The ground-state spin of spins 2 on a triangle with a dangling site on each vertex

All 6 sites have spin s = 2. H = Σ J Sᵢ·Sⱼ over 6 bonds:
J = 4 on 1–4, 2–5, 3–6
J = 1 on 1–2, 1–3, 2–3
Without diagonalizing, which total spin from 0 to 12 has the least energy E(S)? M is the total Sᶻ.

Bounds are rounded outwards (lower ones down, upper ones up). Differences and the percentage come from the printed bounds.

Lieb–Mattis fails on the loop 1–2–3–1, with its 3 antiferromagnetic bonds. A best collinear state turns 2, 3, 4 down and frustrates 2–3, for an energy −60 + 2×4 = −52 and |M| = 0.

S(A) sums the spins on the sites A, and a ⊗ b → c gives the sizes of two spins and of their sum. In a coupled state Sᵢ acts as gᵢS(A) (projection theorem), with g = 1 at first. Joining A to B adds the energy K times the product S(A)·S(B), where K = Σ J gᵢgⱼ over the bonds between them:
  S₁ with S₄, 2 ⊗ 2 → 0: product (0 − 6 − 6)/2 = −6, K = 4, energy −24.
  S₃ with S₆, 2 ⊗ 2 → 0: product (0 − 6 − 6)/2 = −6, K = 4, energy −24.
  S₂ with S₅, 2 ⊗ 2 → 0: product (0 − 6 − 6)/2 = −6, K = 4, energy −24.
So min E ≤ −3×24 = −72, with S = 0. A matrix-product state certifies E(0) ≤ −74.794. Any sector with a lower bound above that is out.

Split H − 4M into solvable pieces, whose minima add up to a lower bound. M′ is a piece's own M:
  4 S₁·S₄ − 4M′ is least at 2 ⊗ 2 → 0: 4×(−6) − 4×0 = −24; likewise S₂·S₅ and S₃·S₆
  0.5 S(1,2,3)² is least at spin 0: 0.5×0 = 0
The pieces' fields total 4 on every site. Subtract the squares' s(s+1) terms, 9. The sum is −3×24 − 9 = −81, so at M = S, E(S) ≥ −81 + 4S. That reaches −74.794 at S ≈ 1.55, and excludes S ≥ 2.

A moment bound minimizes ⟨H⟩ requiring only ⟨O†O⟩ ≥ 0 for spin polynomials O of a given degree (at degree 3, scalars and vectors on connected sites), and that S² acts as S(S+1) in the moments used. Optimality adds two facts about a sector's lowest state: ⟨[H, Sᵢ·Sⱼ×Sₖ]⟩ = 0, and ⟨[O, [H, O]]⟩ ≥ 0 for O = Σ c Sᵢ·Sⱼ. Certified bounds on E(S) (costs are for S = 0), with a dash where one wasn't run:
S | multiplets | degree 1 (4 moments, <0.1 s) ≥ | degree 2 (30, <0.1 s) ≥ | + optimality (30, <0.1 s) ≥ | + degree 3 (71, <0.1 s) ≥ | trial ≤
0 | 65 | −81.001 | −75.156 | −75.092 | −74.803 | −74.794
1 | 180 | −79.655 | −73.394 | −73.309 | −72.805 | −71.745
2 | 260 | −76.899 | −69.963 | – | – | –
The spins not listed are already excluded.

Degree 1 removes none; degree 2 removes S = 1. E(0) is enclosed to 0.009 (0.012% of 74.794). So the ground state has S = 0, as the collinear state suggests. The lowest level of another spin lies between −72.805 + 74.794 = 1.989 and −71.745 + 74.803 = 3.058 higher.

Uncertified, symmetrized ⟨Sᵢ·Sⱼ⟩ at S = 0 in the last relaxation (trial state in brackets), for one bond of each symmetry class: −1.48 (−1.47) on 1–2, −5.86 (−5.86) on 1–4.